Proving the ground-state spin of a seven-site cluster with 11 bonds as a hopping varies

The seven sites have one orbital each, and the 11 bonds are 1–2–…–7, 1–4, 1–5, 1–7, 2–7 and 3–6. The Hamiltonian is H = −t Σ hᵢⱼ + U Σ nᵢ↑nᵢ↓, where hᵢⱼ = Σσ (c†ᵢσ cⱼσ + h.c.) hops along a bond. Here t = 1 and U = 4, so energies are in units of t.

Let H(λ) be this Hamiltonian with the hopping on 3–6 multiplied by λ. E(S) is the finite model's lowest energy with six electrons and total spin S. Which spin is lowest at each point of 0.2 ≤ λ ≤ 1?

Lower bounds are rounded down, intervals where the spin is proved are rounded inwards, and those that contain a crossing outwards. Percentages come from the printed intervals.

Values on a grid prove nothing in between, but each E is a minimum of functions linear in λ, and so is concave. It therefore lies above the chord through any two lower bounds, between their points, and below the straight line ⟨H(λ)⟩ of any one trial state, whose slope is that state's hopping energy on the scaled bonds per unit λ. The lower bounds below come from verified Cholesky factorizations (the numbers of multiplets are 490 for S = 0 and 588 for S = 1; 1.3 s in all), and the lines from the lowest state at each point, rounded upwards.

λ | E(0) ≥ | line above E(0) | E(1) ≥ | line above E(1) | other spins ≥
0.2 | −6.2398 | −6.3247 + 0.4248λ | −6.1478 | −6.116 − 0.1583λ | −4.9753
0.4 | −6.1866 | −6.2236 + 0.0928λ | −6.1836 | −6.1034 − 0.2003λ | −5.0356
0.413 | −6.1856 | −6.2136 + 0.0682λ | −6.1862 | −6.1022 − 0.2032λ | −5.0399
0.5 | −6.1870 | −6.1349 − 0.104λ | −6.2048 | −6.0932 − 0.2229λ | −5.0701
0.7 | −6.2497 | −5.8832 − 0.5234λ | −6.2542 | −6.0633 − 0.2726λ | −5.1481
0.715 | −6.2578 | −5.8614 − 0.5542λ | −6.2583 | −6.0604 − 0.2766λ | −5.1545
1 | −6.4909 | −5.4418 − 1.049λ | −6.3490 | −5.9858 − 0.3631λ | −5.2908

The lines above E(1) from λ = 0.5 and 0.7 meet at λ ≈ 0.6016, at a height of −6.2273. The nearest rival chord, under E(0), is at −6.2189 there and clears both ends too, so S = 1 on that whole interval. The points were chosen one at a time, each near the middle of a long stretch that was still open. Using every interval's chords and the lines from its two ends, they decide this much:

point added | proved | share of the range left open
0.2 and 1 | S = 0 on (0.2, 0.335) and (0.823, 1) | 61%
0.5 | S = 0 on (0.2, 0.349) and (0.814, 1); S = 1 on (0.456, 0.545) | 47%
0.7 | S = 0 on (0.2, 0.349) and (0.723, 1); S = 1 on (0.456, 0.708) | 15%
0.4 | S = 0 on (0.2, 0.409) and (0.723, 1); S = 1 on (0.416, 0.708) | 2.8%
0.715 | S = 0 on (0.2, 0.4094) and (0.7178, 1); S = 1 on (0.4157, 0.7156) | 1.1%
0.413 | S = 0 on (0.2, 0.4101) and (0.7178, 1); S = 1 on (0.4112, 0.7156) | 0.41%

The singlet and the triplet cross somewhere in 0.4101 ≤ λ ≤ 0.4112. At λ = 0.413 their lines' slopes are 0.0682 and −0.2032, so raising λ favours the triplet. The triplet and the singlet cross somewhere in 0.7156 ≤ λ ≤ 0.7178. At λ = 0.715 their lines' slopes are −0.2766 and −0.5542, so raising λ favours the singlet.